Three particles of charge −1 and two of charge 3 in a parabolic dot, at coupling 0.01

In the 3D continuum and in oscillator units, H = Σ (pᵢ² + rᵢ²)/2 + 0.01Σ qᵢqⱼ/rᵢⱼ, with each pair counted once, q = −1 for three particles and q = 3 for two, and no exchange symmetry imposed. Bound the lowest energy E.

Final and intermediate bounds are rounded outwards (lower ones down, upper ones up). Gaps come from the printed numbers.

1. Hall and Post's identity. Σ pᵢ² = ((Σ pᵢ)² + Σ (pᵢ − pⱼ)²)/5, and the same holds for positions. A pair has r = rᵢⱼ, −i∇ = (pᵢ − pⱼ)/2 and g = (5/2)qᵢqⱼ times the coupling. H is the centre of mass, at 3/2, plus 2/5 of a sum over pairs of h = −∇² + r²/4 + g/r, with g = 0.025 for three −− pairs, 0.225 for one ++ pair and −0.075 for six +− pairs. Replacing each h by its lowest level bounds E from below. That is an s level, so only s levels count here. At g = 0 the first two are 3/2 and 7/2. In the first, ⟨1/r⟩ = √(2/π), which is between 0.79788 and 0.79789, ⟨r⟩ is twice that, and 1/r has the variance 1 − 2/π < 0.3634.

2. Shared kinetic energy and Bazley. An attraction can take a share t of the kinetic energy, which makes a hydrogen atom at −g²/(4t) and leaves an oscillator scaled by √(1 − t). By Cauchy–Schwarz, a repulsion lifts the lowest level by at least g/⟨r⟩, up to the next s level (Bazley).
g = 0.025: h ≥ 1.5 + min(0.025/(2·0.79789), 2) ≥ 1.5156663
g = 0.225: h ≥ 1.5 + min(0.225/(2·0.79789), 2) ≥ 1.6409968
g = −0.075: h ≥ 1.5·√0.96 − 0.075²/(4·0.04) ≥ 1.4345375
So E ≥ 3/2 + 1.2·1.5156663 + 0.4·1.6409968 + 2.4·1.4345375 ≥ 7.418088.

3. Temple's inequality. In the ground state at g = 0, h has the mean 3/2 + g√(2/π) and the variance g²(1 − 2/π). If the mean is below the second s level, the lowest is at least mean − variance/(second − mean). A repulsion only raises levels, and for an attraction, Weyl's inequality bounds the second s level by the oscillator's second plus the atom's first.
g = 0.025: the second s level is at least 3.5, and the mean is between 1.5199471 and 1.5199472, so h ≥ 1.5199471 − 0.3634·0.025²/(3.5 − 1.5199472) ≥ 1.5198323.
g = 0.225: the second s level is at least 3.5, and the mean is between 1.6795240 and 1.6795241, so h ≥ 1.6795240 − 0.3634·0.225²/(3.5 − 1.6795241) ≥ 1.6694183.
g = −0.075: the second s level is at least 3.5·√0.97 − 0.075²/(4·0.03) ≥ 3.400, and the mean is between 1.4401586 and 1.4401587, so h ≥ 1.4401586 − 0.3634·0.075²/(3.400 − 1.4401587) ≥ 1.4391155.
So E ≥ 3/2 + 1.2·1.5198323 + 0.4·1.6694183 + 2.4·1.4391155 ≥ 7.445443.

4. A squeezed Gaussian. Any state's mean energy bounds E from above. Take the ground state without charges, and multiply the variance of each relative (Jacobi) mode by some u, which makes its energy 0.75(u + 1/u). A pair whose variance is multiplied by s has ⟨1/r⟩ = √(2/π)/√s. A like pair has its group's factor. The variance of a +− pair comes from each particle's offset from its group's centre, with the share (n − 1)/(2n) for a group of n, and the rest from the centres' separation. Take u = 0.996 for the two modes within the negative charges, 1.012 for the mode within the positive charges and 0.98 for the motion of one sign against the other. A +− pair's variance is then multiplied by (1/3)·0.996 + (1/4)·1.012 + (5/12)·0.98 = 149/150.
The relative oscillators give 0.75·(2·(0.996 + 1/0.996) + 1.012 + 1/1.012 + 0.98 + 1/0.98) ≤ 6.0004370, and the charges 0.01·√(2/π)·(3/√0.996 + 9/√1.012 − 18/√(149/150)) ≤ −0.0487332. So E ≤ 3/2 + 6.0004370 − 0.0487332 ≤ 7.451704.

Result: 7.445443 ≤ E ≤ 7.451704. Relative to the attraction in the free ground state, 6·0.03·√(2/π) ≈ 0.144, the gaps are 23.3% (shared kinetic energy and Bazley) and 4.3% (Temple). So the charges lower the energy from 15/2.

Second case. H = Σ (pᵢ² + rᵢ²)/2 + 0.03Σ qᵢqⱼ/rᵢⱼ, with each pair counted once, q = −1 for three particles and q = 3 for two, and no exchange symmetry imposed.

1. Hall and Post's identity. H is the centre of mass, at 3/2, plus 2/5 of a sum over pairs of h = −∇² + r²/4 + g/r, with g = 0.075 for three −− pairs, 0.675 for one ++ pair and −0.225 for six +− pairs.

2. Shared kinetic energy and Bazley.
g = 0.075: h ≥ 1.5 + min(0.075/(2·0.79789), 2) ≥ 1.546998
g = 0.675: h ≥ 1.5 + min(0.675/(2·0.79789), 2) ≥ 1.922990
g = −0.225: h ≥ 1.5·√0.87 − 0.225²/(4·0.13) ≥ 1.301751
So E ≥ 3/2 + 1.2·1.546998 + 0.4·1.922990 + 2.4·1.301751 ≥ 7.24979.

3. Temple's inequality.
g = 0.075: the second s level is at least 3.5, and the mean is between 1.559841 and 1.559842, so h ≥ 1.559841 − 0.3634·0.075²/(3.5 − 1.559842) ≥ 1.558787.
g = 0.675: the second s level is at least 3.5, and the mean is between 2.038572 and 2.038573, so h ≥ 2.038572 − 0.3634·0.675²/(3.5 − 2.038573) ≥ 1.925275.
g = −0.225: the second s level is at least 3.5·√0.92 − 0.225²/(4·0.08) ≥ 3.198, and the mean is between 1.320475 and 1.320476, so h ≥ 1.320475 − 0.3634·0.225²/(3.198 − 1.320476) ≥ 1.310676.
So E ≥ 3/2 + 1.2·1.558787 + 0.4·1.925275 + 2.4·1.310676 ≥ 7.28627.

4. A squeezed Gaussian. Take u = 0.99 for the two modes within the negative charges, 1.03 for the mode within the positive charges and 0.94 for the motion of one sign against the other. A +− pair's variance is then multiplied by (1/3)·0.99 + (1/4)·1.03 + (5/12)·0.94 = 47/48.
The relative oscillators give 0.75·(2·(0.99 + 1/0.99) + 1.03 + 1/1.03 + 0.94 + 1/0.94) ≤ 6.003680, and the charges 0.03·√(2/π)·(3/√0.99 + 9/√1.03 − 18/√(47/48)) ≤ −0.150977. So E ≤ 3/2 + 6.003680 − 0.150977 ≤ 7.35271.

Result: 7.28627 ≤ E ≤ 7.35271. Relative to the attraction in the free ground state, 6·0.09·√(2/π) ≈ 0.431, the gaps are 23.9% (shared kinetic energy and Bazley) and 15.4% (Temple). So the charges lower the energy from 15/2.

Third case. H = Σ (pᵢ² + rᵢ²)/2 + 0.07Σ qᵢqⱼ/rᵢⱼ, with each pair counted once, q = −1 for three particles and q = 3 for two, and no exchange symmetry imposed.

1. Hall and Post's identity. H is the centre of mass, at 3/2, plus 2/5 of a sum over pairs of h = −∇² + r²/4 + g/r, with g = 0.175 for three −− pairs, 1.575 for one ++ pair and −0.525 for six +− pairs.

2. Shared kinetic energy and Bazley.
g = 0.175: h ≥ 1.5 + min(0.175/(2·0.79789), 2) ≥ 1.60966
g = 1.575: h ≥ 1.5 + min(1.575/(2·0.79789), 2) ≥ 2.48697
g = −0.525: h ≥ 1.5·√0.7 − 0.525²/(4·0.3) ≥ 1.02530
So E ≥ 3/2 + 1.2·1.60966 + 0.4·2.48697 + 2.4·1.02530 = 6.8871.

3. Temple's inequality.
g = 0.175: the second s level is at least 3.5, and the mean is between 1.63962 and 1.63963, so h ≥ 1.63962 − 0.3634·0.175²/(3.5 − 1.63963) ≥ 1.63363.
g = 1.575: the second s level is at least 3.5, and the mean is between 2.75666 and 2.75667, so h ≥ 2.75666 − 0.3634·1.575²/(3.5 − 2.75667) ≥ 1.54392, and step 2's value stays.
g = −0.525: the second s level is at least 3.5·√0.8 − 0.525²/(4·0.2) ≥ 2.785, and the mean is between 1.08111 and 1.08112, so h ≥ 1.08111 − 0.3634·0.525²/(2.785 − 1.08112) ≥ 1.02232, and step 2's value stays.
So E ≥ 3/2 + 1.2·1.63363 + 0.4·2.48697 + 2.4·1.02530 ≥ 6.9158.

4. A squeezed Gaussian. Take u = 0.97 for the two modes within the negative charges, 1.07 for the mode within the positive charges and 0.88 for the motion of one sign against the other. A +− pair's variance is then multiplied by (1/3)·0.97 + (1/4)·1.07 + (5/12)·0.88 = 0.9575.
The relative oscillators give 0.75·(2·(0.97 + 1/0.97) + 1.07 + 1/1.07 + 0.88 + 1/0.88) ≤ 6.01710, and the charges 0.07·√(2/π)·(3/√0.97 + 9/√1.07 − 18/√0.9575) ≤ −0.37133. So E ≤ 3/2 + 6.01710 − 0.37133 ≤ 7.1458.

Result: 6.9158 ≤ E ≤ 7.1458. Relative to the attraction in the free ground state, 6·0.21·√(2/π) ≈ 1.01, the gaps are 25.6% (shared kinetic energy and Bazley) and 22.8% (Temple). So the charges lower the energy from 15/2.